Bose–Bose mixture on the breathing pyrochlore lattice at filling 1/2 + 1/4

Each site of the infinite breathing pyrochlore lattice (up and down tetrahedra share corners) holds any number of bosons a and b, with n = n_a + n_b. A site has 3 up bonds and 3 down bonds.
H = −Σ_up K_ij − ½ Σ_down K_ij + Σ u_i, with K_ij = a_i†a_j + b_i†b_j + h.c. and u = 4n_a(n_a − 1) + 4n_b(n_b − 1) + 6n_a n_b.
Bound e, the lowest energy per site at mean density ⟨n_a⟩ = 1/2 and ⟨n_b⟩ = 1/4.

Bounds and percentage ranges are rounded outwards (lower ends down, upper ends up). Gaps and other percentages come from the printed numbers.

Anderson's bound writes H as a sum of overlapping cluster Hamiltonians h, each at least its lowest level. A chemical potential handles the density: replacing u by v = u + 1.4n_a + 2n_b shifts e by 1.2. Each h conserves N = Σ n, so small N can be diagonalized (levels at or near the minimum are rounded down, to certified floors). For the tail of large N, h is bounded by a sum of one-site floors, since ±K_ij ≤ n_i + n_j, and minimizing over the composition gives u ≥ (7/2)n² − 4n. Of the coefficients of n_a and n_b, the lower is used for n.
An up bond has h = −K₁₂ + (2/9)(v₁ + v₂). On |a, b⟩, |ab, 0⟩ (symmetrized) it is [34/45, −2; −2, 94/45]. For N = 0…3 the lowest levels, with their (N_a, N_b), are 0, −0.6889 (1, 0), −0.686 (1, 1), −0.007 (2, 1). For whole n the floor is (7/9)n² − (71/45)n ≥ n − 92/45 on each end, so h ≥ N − 184/45, which is at least −0.0889 from N = 4 on.
A down bond has 1/2 times the h of an up bond.
So e ≥ −1.2 + 3/2 × (−0.6889) + 3/2 × (−0.3445) ≥ −2.751.

Trial states bound e from above. The best Gutzwiller product of one-site states that was found has probabilities P(0), P(1), … ≈ 0.364, 0.528, 0.102, 0.006, <0.001, … with |⟨a⟩| = 0.66 and |⟨b⟩| = 0.47. From its unrounded amplitudes, on-site energy 0.8323 and hopping −2.9432 give e ≤ −2.110. Products of clusters of 2 sites, holding 1/3 of the up bonds, give −2.123. Those of 3 sites, holding 1/2 of the up bonds and 1/6 of the down bonds, give −2.134.

In the table, a cluster's bonds first have equal weights within a class, each with its share of its ends. Then each u, n_a, n_b and bond gets its own weight. The chemical potential is optimized for every entry. Sectors up to the listed N are certified one by one, on symmetric states, which hold the lowest level by Perron–Frobenius. A 4-clique is four mutually bonded sites. Gaps from the reweighted bounds to −2.134 are relative to T = 2.94, the size of the hopping energy in the cluster product.
clusters | sites | N ≤ | states in the largest sector | e ≥ (equal) | e ≥ (reweighted) | gap | seconds
bonds | 2, 2 | 18 | 50 | −2.747 | −2.747 | 21% | 1
pairs of adjacent bonds of one class | 3, 3 | 7 | 78 | −2.566 | −2.562 | 15% | 0.6
triangles | 3, 3 | 7 | 28 | −2.550 | −2.550 | 14% | 0.3
4-cliques | 4, 4 | 8 | 74 | −2.490 | −2.490 | 12% | 0.5

For the 4-cliques, leaving the weights of n or of u unoptimized gives −2.490 or −2.490. With all weights free, also making equivalent sites agree on every P(n) up to n = 4 adds nothing visible. Thus −2.490 ≤ e ≤ −2.134, and the Gutzwiller bound is too high by 0.81% to 13% of T.

With the hopping scaled by s, using reweighted 4-cliques:
s | e ≥ | Gutzwiller e ≤
1/4 | −0.409 | −0.280
1/2 | −1.017 | −0.760
3/4 | −1.729 | −1.398
5/4 | −3.278 | −2.862
3/2 | −4.081 | −3.636
2 | −5.713 | −5.225
As e is concave in s, the true hopping energy at s = 1 is at least (−5.713 + 2.134)/1 = −3.579 and at most (−2.134 + 0.409)/0.75 = −2.3.